Building the Kantorovich potential of four electrons on 12 sites of a face-centred cubic lattice

A finite lattice model has four electrons, at most one per site. With coordinates in units of 1/√2, the sites are A (1,0,0), B (2,1,0), C (2,0,1), D (1,1,1), E (3,1,1), F (0,2,1), G (2,2,1), H (3,0,2), J (2,1,2), K (1,2,2), L (3,2,2), M (2,0,3). The softened Coulomb pair energy 300/√(r² + 9) is rounded to w = 95, 90, 87, 83, 80, 77, 75 at squared distances r² = 1, 2, 3, 4, 5, 6, 7. The mean occupations are ρ = A 0.2, B 0.2, C 0.2, D 0.4, E 0.2, F 0.9, G 0.3, H 0.1, J 0.3, K 0.8, L 0.2, M 0.2. A plan is a mixture of configurations (lists of occupied sites) with these means, and V is the least mean repulsion of any plan. No quantum state with these occupations has less.

The pair energies are
   B  C  D  E  F  G  H  J  K  L  M
A 95 95 95 87 87 87 83 87 83 77 80
B    95 95 95 87 95 87 90 87 87 80
C       95 95 83 90 95 95 87 87 90
D          90 95 95 87 95 95 87 87
E             80 95 95 95 87 95 87
F                90 75 87 95 80 77
G                   87 95 95 95 83
H                      95 83 90 95
J                         95 95 95
K                            90 87
L                               87

Given any potential u on the sites, call a configuration's repulsion minus its sum of u its net energy. If c is the lowest of the 495 net energies, averaging gives V ≥ c + Σ u_i ρ_i. Start from the Fermi–Amaldi potential, 3/4 of Σ_{j≠i} w_ij ρ_j, rounded: u = A 248, B 255, C 255, D 253, E 252, F 205, G 256, H 249, J 256, K 220, L 249, M 241. The lowest is ABLM, with c = 506 − 248 − 255 − 249 − 241 = −487, so V ≥ −487 + 940.2 = 453.2.

If every lowest configuration has at most k electrons in a set S, but ρ(S) > k, raising u on S by δ gains δ(ρ(S) − k), until a fuller configuration ties. Each step scans many sets for an S with a large gain. It lists the configurations that are lowest, then one that ties with them soonest and its present net energy.
1. S = FK has ρ = 1.7 but gets none from ABLM. AHKL has 1 there, at 506 − 248 − 249 − 220 − 249 = −460, so δ = 27. Now u = (248, 255, 255, 253, 252, 232, 256, 249, 256, 247, 249, 241), c = −487, V ≥ 499.1.
2. S = DFJK has ρ = 2.4 but gets at most 1 from ABLM, AHKL. AHJK has 2 there, at 526 − 248 − 249 − 256 − 247 = −474, so δ = 13. Now u = (248, 255, 255, 266, 252, 245, 256, 249, 269, 260, 249, 241), c = −500, V ≥ 517.3.
3. S = CDEFGJKM has ρ = 3.3 but gets at most 2 from AHJK, AHKL. AEJK has 3 there, at 534 − 248 − 252 − 269 − 260 = −495, so δ = 5. Now u = (248, 255, 260, 271, 257, 250, 261, 249, 274, 265, 249, 246), c = −510, V ≥ 523.8.
4. S = DFGKL has ρ = 2.6 but gets at most 2 from AEJK, AHJK, DEFJ, DEJK, DFHJ. ADKL has 3 there, at 527 − 248 − 271 − 265 − 249 = −506, so δ = 4. Now u = (248, 255, 260, 275, 257, 254, 265, 249, 274, 269, 253, 246), c = −518, V ≥ 526.2.
5. S = ABCFGM has ρ = 2 but gets at most 1 from ADKL, DEFJ, DEJK, DFHJ. AFJL has 2 there, at 513 − 248 − 254 − 274 − 253 = −516, so δ = 2. Now u = (250, 257, 262, 275, 257, 256, 267, 249, 274, 269, 253, 248), c = −520, V ≥ 528.2.
6. S = BEFGK has ρ = 2.4 but gets at most 2 from ADKL, AFJL, CFGM, DEFJ, DEFM, DFHJ. BFHK has 3 there, at 514 − 257 − 256 − 249 − 269 = −517, so δ = 3. Now u = (250, 260, 262, 275, 260, 259, 270, 249, 274, 272, 253, 248), c = −526, V ≥ 529.4.
7. S = ADFGKL has ρ = 2.8 but gets 2 from BFHK, BFKM, CEFK, CFGM, DEFJ, DEFM, EFJK, EFKM. AGKM has 3 there, at 515 − 250 − 270 − 272 − 248 = −525, so δ = 1. Now u = (251, 260, 262, 276, 260, 260, 271, 249, 274, 273, 254, 248), c = −528, V ≥ 530.2.
8. S = ABCDFGJKL has ρ = 3.5 but gets at most 3 from AGKM, BFHK, BFKM, CEFK, CFGM, DEFJ, DEFM, DFGM, DFHK, EFJK, EFKM, FGHK. ADKL has 4 there, at 527 − 251 − 276 − 273 − 254 = −527, so δ = 1. Now u = (252, 261, 263, 277, 260, 261, 272, 249, 275, 274, 255, 248), c = −531, V ≥ 530.7.
9. S = AF has ρ = 1.1 but gets 1 from 15 configurations. AFHK has 2 there, at 506 − 252 − 261 − 249 − 274 = −530, so δ = 1. Now u = (253, 261, 263, 277, 260, 262, 272, 249, 275, 274, 255, 248), c = −532, V ≥ 530.8.
10. S = BDFGJKL has ρ = 3.1 but gets at most 3 from 18 configurations. BFJK has 4 there, at 541 − 261 − 262 − 275 − 274 = −531, so δ = 1. Now u = (253, 262, 263, 278, 260, 263, 273, 249, 276, 275, 256, 248), c = −535, V ≥ 530.9.
11. S = ABCDEFGK has ρ = 3.2 but gets at most 3 from 15 configurations. CEFK has 4 there, at 527 − 263 − 260 − 263 − 275 = −534, so δ = 1. Now u = (254, 263, 264, 279, 261, 264, 274, 249, 276, 276, 256, 248), c = −538, V ≥ 531.1.

The lowest configurations can now be mixed into ρ, and such a plan attains the bound:
probability | configuration | repulsion | sum of u
0.2 | BFJK | 87 + 90 + 87 + 87 + 95 + 95 = 541 | 1079
0.2 | DFGM | 95 + 95 + 87 + 90 + 77 + 83 = 527 | 1065
0.1 | AFKL | 87 + 83 + 77 + 95 + 80 + 90 = 512 | 1050
0.1 | AGJK | 87 + 87 + 83 + 95 + 95 + 95 = 542 | 1080
0.1 | CEFK | 95 + 83 + 87 + 80 + 87 + 95 = 527 | 1065
0.1 | CFKL | 83 + 87 + 87 + 95 + 80 + 90 = 522 | 1060
0.1 | DEFK | 90 + 95 + 95 + 80 + 87 + 95 = 542 | 1080
0.1 | DFHK | 95 + 87 + 95 + 75 + 95 + 83 = 530 | 1068
Hence V = 0.2·541 + 0.2·527 + 0.1·512 + 0.1·542 + 0.1·527 + 0.1·522 + 0.1·542 + 0.1·530 = 531.1, which is 95.47 below the mean field, Σ_{i<j} w_ij ρ_i ρ_j = 626.57. Relative to that 95.47, the gap was 82% initially, 7.6% after step 3, 1.8% after step 6, 0.31% after step 9 and 0.21% after step 10.

An error in the potential leaves the bound valid, at this price:
change | a lowest configuration | change in c | change in Σ u_i ρ_i | loss
u_F + 5 | AFKL | −5 | 4.5 | 0.5
u_F − 5 | ADKL | 0 | −4.5 | 4.5
u_G + 5 | AGJK | −5 | 1.5 | 3.5
u_G − 5 | ADKL | 0 | −1.5 | 1.5
u_B + 5 | BFHK | −5 | 1 | 4
u_B − 5 | ADKL | 0 | −1 | 1
u_L + 5 | ADKL | −5 | 1 | 4
u_L − 5 | AGJK | 0 | −1 | 1